Charge transfer with four strictly correlated electrons on 9 sites of a simple cubic lattice

A finite lattice model has four electrons, at most two per site. The sites are A (0,0,0), B (1,0,0), C (1,0,1), D (5,0,0), E (5,0,1), F (5,1,1), G (4,0,2), H (5,0,2), J (5,1,2). The Coulomb pair energy 60/r is rounded to w = 60, 42, 35, 30, 27, 19, 17, 15, 15, 14, 13, 13, 12, 12, 12, 11, 11 at squared distances r² = 1, 2, 3, 4, 5, 10, 13, 16, 17, 18, 20, 21, 25, 26, 27, 29, 30. A pair on one site has w = 90. For 0 ≤ x ≤ 0.7 the mean occupations are ρ = A x, B x, C 0.2, D 0.5, E 0.6, F 1.1 − x, G 0.4, H 0.5, J 0.7 − x. A plan is a mixture of configurations (lists of occupied sites) with these means, and V(x) is the least mean repulsion of any plan.

The pair energies are
   A  B  C  D  E  F  G  H  J
A 90 60 42 12 12 12 13 11 11
B    90 60 15 15 14 17 13 13
C       90 15 15 15 19 15 14
D          90 60 42 27 30 27
E             90 60 42 60 42
F                90 35 42 60
G                   90 60 42
H                      90 60
J                         90

Lower bounds. For a potential u on the sites, let c be the least of repulsion minus summed u over the 414 configurations. Averaging over a plan gives V(x) ≥ c + Σ u_i ρ_i(x), a line of slope u_A + u_B − u_F − u_J. Each u below is optimal at the stated x, and a configuration that attains c is in brackets.
1. At x = 0, u = (0, 7, 10, 95, 143, 139, 85, 113, 112) has c = 149 − 347 = −198 (ADFH) and Σuρ = 457.1 − 244x, so V ≥ 259.1 − 244x.
2. At x = 0.7, u = (9, 16, 0, 23, 53, 24, 11, 23, 4) has c = 141 − 71 = 70 (ABDH) and Σuρ = 88.4 − 3x, so V ≥ 158.4 − 3x.
3. Lines 1 and 2 cross at x ≈ 0.42, where u = (0, 9, 12, 40, 85, 49, 41, 59, 37) has c = 155 − 156 = −1 (ACEH) and Σuρ = 199.1 − 77x, so V ≥ 198.1 − 77x.
4. Lines 1 and 3 cross at x ≈ 0.37, where u = (0, 7, 10, 78, 126, 114, 80, 103, 102) has c = 149 − 295 = −146 (ADFH) and Σuρ = 396.9 − 209x, so V ≥ 250.9 − 209x.
5. Lines 2 and 3 cross at x ≈ 0.54, where u = (7, 16, 0, 23, 62, 31, 26, 38, 19) has c = 159 − 111 = 48 (ABEG) and Σuρ = 125.5 − 27x, so V ≥ 173.5 − 27x.
6. Lines 1 and 4 cross at x ≈ 0.23, where u = (0, 7, 10, 78, 126, 119, 85, 108, 107) has c = 149 − 305 = −156 (ADFH) and Σuρ = 410.4 − 219x, so V ≥ 254.4 − 219x.
7. Lines 3 and 5 cross at x ≈ 0.49, where u = (0, 9, 12, 37, 78, 45, 38, 52, 33) has c = 155 − 142 = 13 (ACEH) and Σuρ = 181.5 − 69x, so V ≥ 194.5 − 69x.
8. Lines 2 and 5 cross at x ≈ 0.63, where u = (9, 16, 0, 23, 60, 31, 18, 30, 11) has c = 159 − 103 = 56 (ABEG) and Σuρ = 111.5 − 17x, so V ≥ 167.5 − 17x.
9. Lines 1 and 6 cross at x ≈ 0.19, where u = (0, 7, 10, 95, 143, 136, 85, 113, 112) has c = 149 − 344 = −195 (ADFH) and Σuρ = 453.8 − 241x, so V ≥ 258.8 − 241x.

Upper bounds. At both ends, and wherever the highest line changes, a plan attains it:
x = 0: 0.4 EFGJ + 0.2 DFHJ + 0.1 CDFH + 0.1 CEFH + 0.1 DEFJ + 0.1 DFFH costs 0.4·281 + 0.2·261 + 0.1·159 + 0.1·207 + 0.1·291 + 0.1·288 = 259.1.
Lines 1 and 9, x = 0.3/3 = 0.1: 0.4 EFGJ + 0.1 ADFH + 0.1 BDFH + 0.1 CDFH + 0.1 CEFH + 0.1 DEFJ + 0.1 DFHJ costs 0.4·281 + 0.1·149 + 0.1·156 + 0.1·159 + 0.1·207 + 0.1·291 + 0.1·261 = 234.7.
Lines 9 and 6, x = 4.4/22 = 0.2: 0.3 EFGJ + 0.2 ADFH + 0.2 BDFH + 0.1 CEFH + 0.1 CEFJ + 0.1 DEGJ costs 0.3·281 + 0.2·149 + 0.2·156 + 0.1·207 + 0.1·206 + 0.1·240 = 210.6.
Lines 6 and 4, x = 3.5/10 = 0.35: 0.35 BDFH + 0.15 AEFG + 0.15 AEGJ + 0.1 CEFH + 0.1 CEFJ + 0.1 DEGJ + 0.05 ADFH costs 0.35·156 + 0.15·174 + 0.15·162 + 0.1·207 + 0.1·206 + 0.1·240 + 0.05·149 = 177.75.
Lines 4 and 3, x = 52.8/132 = 0.4: 0.4 BDFH + 0.2 AEFG + 0.2 AEGJ + 0.1 CDFH + 0.1 CEEJ costs 0.4·156 + 0.2·174 + 0.2·162 + 0.1·159 + 0.1·218 = 167.3.
Lines 3 and 7, x = 3.6/8 = 0.45: 0.4 BDFH + 0.25 AEFG + 0.1 ACEH + 0.1 AEGJ + 0.1 CDEJ + 0.05 BEGJ costs 0.4·156 + 0.25·174 + 0.1·155 + 0.1·162 + 0.1·173 + 0.05·171 = 163.45.
Lines 7 and 5, x = 21/42 = 0.5: 0.4 BDFH + 0.2 AEFG + 0.1 ACEH + 0.1 ACEJ + 0.1 ADEG + 0.1 BEGJ costs 0.4·156 + 0.2·174 + 0.1·155 + 0.1·136 + 0.1·166 + 0.1·171 = 160.
Lines 5 and 8, x = 6/10 = 0.6: 0.4 BDFH + 0.1 ABEG + 0.1 ABEH + 0.1 ACEG + 0.1 ACEJ + 0.1 ADEG + 0.1 AEFG costs 0.4·156 + 0.1·159 + 0.1·171 + 0.1·143 + 0.1·136 + 0.1·166 + 0.1·174 = 157.3.
Lines 8 and 2, x = 9.1/14 = 0.65: 0.35 BDFH + 0.2 ABEG + 0.1 ABEH + 0.1 ACEG + 0.1 ADEG + 0.05 ACEF + 0.05 ACEJ + 0.05 ADFH costs 0.35·156 + 0.2·159 + 0.1·171 + 0.1·143 + 0.1·166 + 0.05·156 + 0.05·136 + 0.05·149 = 156.45.
x = 0.7: 0.3 BDFH + 0.2 ABEG + 0.1 ABDH + 0.1 ABEH + 0.1 ACEF + 0.1 ACEG + 0.1 ADEG costs 0.3·156 + 0.2·159 + 0.1·141 + 0.1·171 + 0.1·156 + 0.1·143 + 0.1·166 = 156.3.
Mixing neighbouring plans attains it in between, so V is exact throughout. Its greatest sag below its end-to-end chord is 33.06, and relative to that the largest gap was 27% with 2 lines, 14% with 3, 6.7% with 4, 3.5% with 5, 1.0% with 6, 0.88% with 7 and 0.80% with 8.

At a kink two potentials are optimal, so their difference stops a combination of counts n from fluctuating:
x | slope | in every optimal plan
0.1 | −244 → −241 | n(F) = 1
0.2 | −241 → −219 | 17n(DEF) + 5n(HJ) = 39
0.35 | −219 → −209 | n(FGHJ) = 2
0.4 | −209 → −77 | 67n(BC) + 65n(A) + 27n(D) + 26n(G) + 24n(E) + 21n(H) = 115, and also n(FJ) = 1
0.45 | −77 → −69 | 7n(EH) + 4n(FJ) + 3n(DG) = 14, and also n(EFHJ) = 2
0.5 | −69 → −27 | 21n(AB) + 2n(CG) − 2n(E) = 21, and also n(AB) = 1
0.6 | −27 → −17 | n(A) − n(E) − 4n(GHJ) = −4, and also n(GHJ) = 1
0.65 | −17 → −3 | n(ABCD) = 2
For any bias b between −209 and −77, V(x) − bx is least at x = 0.4.